Ground-state positivity for a compass model on a triangle with three tails

Each site has a spin ½ with Pauli matrices X, Y, Z, and a string is a product of these. Without a trial state, bound ⟨O⟩ from below in every ground state, for
  (a) H = −Z₁Z₂ − Y₁Y₃ − X₁X₄ − Z₂Z₃ − X₂X₅ − X₃X₆
    O = X₁X₄
  (b) H = Y₁Y₂ + X₁X₃ + Z₁Z₄ + Z₂Z₃ + X₂X₅ + Y₃Y₆
    O = −Y₁Y₂
  (c) H = Y₁Y₂ + X₁X₃ + Z₁Z₄ + X₂X₃ + Z₂Z₅ + 2Z₃Z₆
    O = −Z₃Z₆

Lower bounds are rounded down. Percentages come from the rounded numbers as printed.

(a) No operator A can lower a ground state's energy E₀, so ⟨A†[H, A]⟩ = ⟨A†(H − E₀)A⟩ ≥ 0. Write Re for the Hermitian part. Squares have nonnegative means in any state. Take
  A₁ = 7Z₄ − 4iX₁Y₄
    [H, A₁] = −8Y₁Z₂Y₄ + 8Z₁Y₃Y₄ + 14iX₁Y₄ − 8Z₄
    Re(A₁†[H, A₁]) = −112 + 32Z₁Z₂ + 32Y₁Y₃ + 130X₁X₄
  A₂ = 5 − 8X₁X₄ − 4iY₁Z₂X₄ + 4iZ₁Y₃X₄
    A₂†A₂ = 121 − 80X₁X₄ − 64Z₁Z₂ − 64Y₁Y₃
Let W = 2Re(A₁†[H, A₁]) + A₂†A₂, and compare it with O term by term:
operator | coefficient in W | in 180·O
X₁X₄ | 2·130 − 80 = 180 | 180
Z₁Z₂ | 2·32 − 64 = 0 | 0
Y₁Y₃ | 2·32 − 64 = 0 | 0
1 | 2·(−112) + 121 = −103 | 0
So 180·O = W + 103. As ⟨W⟩ ≥ 0, ⟨O⟩ ≥ 103/180 ≥ 0.5722.

Numerically (uncertified) the least mean is 0.758, of which the bound proves 75%.

(b) A commutator with H has mean 0 in any eigenstate. Take
  A₁ = 10X₁ + 3iZ₁Y₂ − 6iY₁Z₄
    [H, A₁] = −20iZ₁Y₂ − 18X₁ + 6Y₁Y₂X₃ + 12Z₁X₃Z₄ + 20iY₁Z₄ + 6Z₁X₂Z₃ − 6Z₁Z₂X₅
    Re(A₁†[H, A₁]) = −360 − 254Y₁Y₂ − 90X₁X₃ − 308Z₁Z₄ − 18Z₂Z₃ − 18X₂X₅ − 36X₁X₂Z₃Z₄ + 36X₁Z₂Z₄X₅
  A₂ = 6Z₂ − 2iY₁X₂ + 3iY₂X₅
    [H, A₂] = 12iY₁X₂ − 10Z₂ + 4Z₁X₂X₃ − 4X₁X₂Z₄ + 4Y₁Y₂Z₃ + 6X₂Z₃X₅ − 12iY₂X₅
    Re(A₂†[H, A₂]) = −120 − 92Y₁Y₂ − 8X₁X₃ − 8Z₁Z₄ − 26Z₂Z₃ − 102X₂X₅ − 12Z₁Z₂X₃X₅ + 12X₁Z₂Z₄X₅
  A₃ = 5 − 5Y₁Y₂ + 3X₁X₃ + 6Z₁Z₄ − 3iY₁X₂Z₃ + 6iY₁Z₂X₅
    A₃†A₃ = 140 − 50Y₁Y₂ + 30X₁X₃ + 60Z₁Z₄ + 30Z₂Z₃ + 60X₂X₅ − 36Z₁Z₂X₃X₅ − 36X₁X₂Z₃Z₄ + 72X₁Z₂Z₄X₅
  i[H, X₁Y₂Z₄]/2 = Z₁Z₄ − Y₁Y₂ + X₁X₂Z₃Z₄ − X₁Z₂Z₄X₅, whose mean is 0
  i[H, Y₁Z₂X₅]/2 = −X₂X₅ − Z₁Z₂X₃X₅ + X₁Z₂Z₄X₅ + Y₁Y₂, whose mean is 0
Let W = Re(A₁†[H, A₁]) + 3Re(A₂†[H, A₂]) + 3A₃†A₃ + 144(i[H, X₁Y₂Z₄]/2) − 144(i[H, Y₁Z₂X₅]/2):
operator | in W | in 968·O
Y₁Y₂ | −254 + 3·(−92) + 3·(−50) + 144·(−1) − 144 = −968 | −968
X₁X₃ | −90 + 3·(−8) + 3·30 = −24 | 0
Z₁Z₄ | −308 + 3·(−8) + 3·60 + 144 = −8 | 0
Z₂Z₃ | −18 + 3·(−26) + 3·30 = −6 | 0
X₂X₅ | −18 + 3·(−102) + 3·60 − 144·(−1) = 0 | 0
X₁X₂Z₃Z₄ | −36 + 3·(−36) + 144 = 0 | 0
X₁Z₂Z₄X₅ | 36 + 3·12 + 3·72 + 144·(−1) − 144 = 0 | 0
Z₁Z₂X₃X₅ | 3·(−12) + 3·(−36) − 144·(−1) = 0 | 0
1 | −360 + 3·(−120) + 3·140 = −300 | 0
So 968·O = W + 300 + 24X₁X₃ + 8Z₁Z₄ + 6Z₂Z₃. As ⟨W⟩ ≥ 0 and no string's mean exceeds 1 in size, ⟨O⟩ ≥ (300 − 24 − 8 − 6)/968 = 131/484 ≥ 0.2706.

Numerically the least mean is 0.378, of which the bound proves 72%.

(c) Take
  A₁ = 7Y₃ + 12iX₃Z₆ + iX₁Z₃ + iX₂Z₃
    [H, A₁] = 2Z₁Y₂Z₃ + 2Y₁Z₂Z₃ + 14iX₁Z₃ − 44Y₃ + 4X₁X₂Y₃ − 2Y₁Z₃Z₄ + 14iX₂Z₃ − 2Y₂Z₃Z₅ − 28iX₃Z₆
    Re(A₁†[H, A₁]) = −616 − 4Y₁Y₂ − 58X₁X₃ + 56X₁X₂ − 2Z₁Z₄ − 58X₂X₃ − 2Z₂Z₅ − 724Z₃Z₆ − 24Z₁Y₂Y₃Z₆ − 24Y₁Z₂Y₃Z₆ + 48X₁X₂Z₃Z₆ + 24Y₁Y₃Z₄Z₆ + 24Y₂Y₃Z₅Z₆ + 4Z₁Z₂
  i[H, X₁Y₃Z₆]/2 = Z₁Y₂Y₃Z₆ − Z₃Z₆ − Y₁Y₃Z₄Z₆ − X₁X₂Z₃Z₆ + 2X₁X₃, whose mean is 0
  i[H, X₂Y₃Z₆]/2 = Y₁Z₂Y₃Z₆ − X₁X₂Z₃Z₆ − Z₃Z₆ − Y₂Y₃Z₅Z₆ + 2X₂X₃, whose mean is 0
Let W = Re(A₁†[H, A₁]) + 24(i[H, X₁Y₃Z₆]/2) + 24(i[H, X₂Y₃Z₆]/2):
operator | in W | in 772·O
Z₃Z₆ | −724 + 24·(−1) + 24·(−1) = −772 | −772
Y₁Y₂ | −4 | 0
X₁X₃ | −58 + 24·2 = −10 | 0
X₁X₂ | 56 | 0
Z₁Z₄ | −2 | 0
X₂X₃ | −58 + 24·2 = −10 | 0
Z₂Z₅ | −2 | 0
Z₁Y₂Y₃Z₆ | −24 + 24 = 0 | 0
Y₁Z₂Y₃Z₆ | −24 + 24 = 0 | 0
X₁X₂Z₃Z₆ | 48 + 24·(−1) + 24·(−1) = 0 | 0
Y₁Y₃Z₄Z₆ | 24 + 24·(−1) = 0 | 0
Y₂Y₃Z₅Z₆ | 24 + 24·(−1) = 0 | 0
Z₁Z₂ | 4 | 0
1 | −616 | 0
So 772·O = W + 616 + 4Y₁Y₂ + 10X₁X₃ − 56X₁X₂ + 2Z₁Z₄ + 10X₂X₃ + 2Z₂Z₅ − 4Z₁Z₂. Thus ⟨O⟩ ≥ (616 − 4 − 10 − 56 − 2 − 10 − 2 − 4)/772 = 132/193 ≥ 0.6839.

Numerically the least mean is 0.900, of which the bound proves 76%.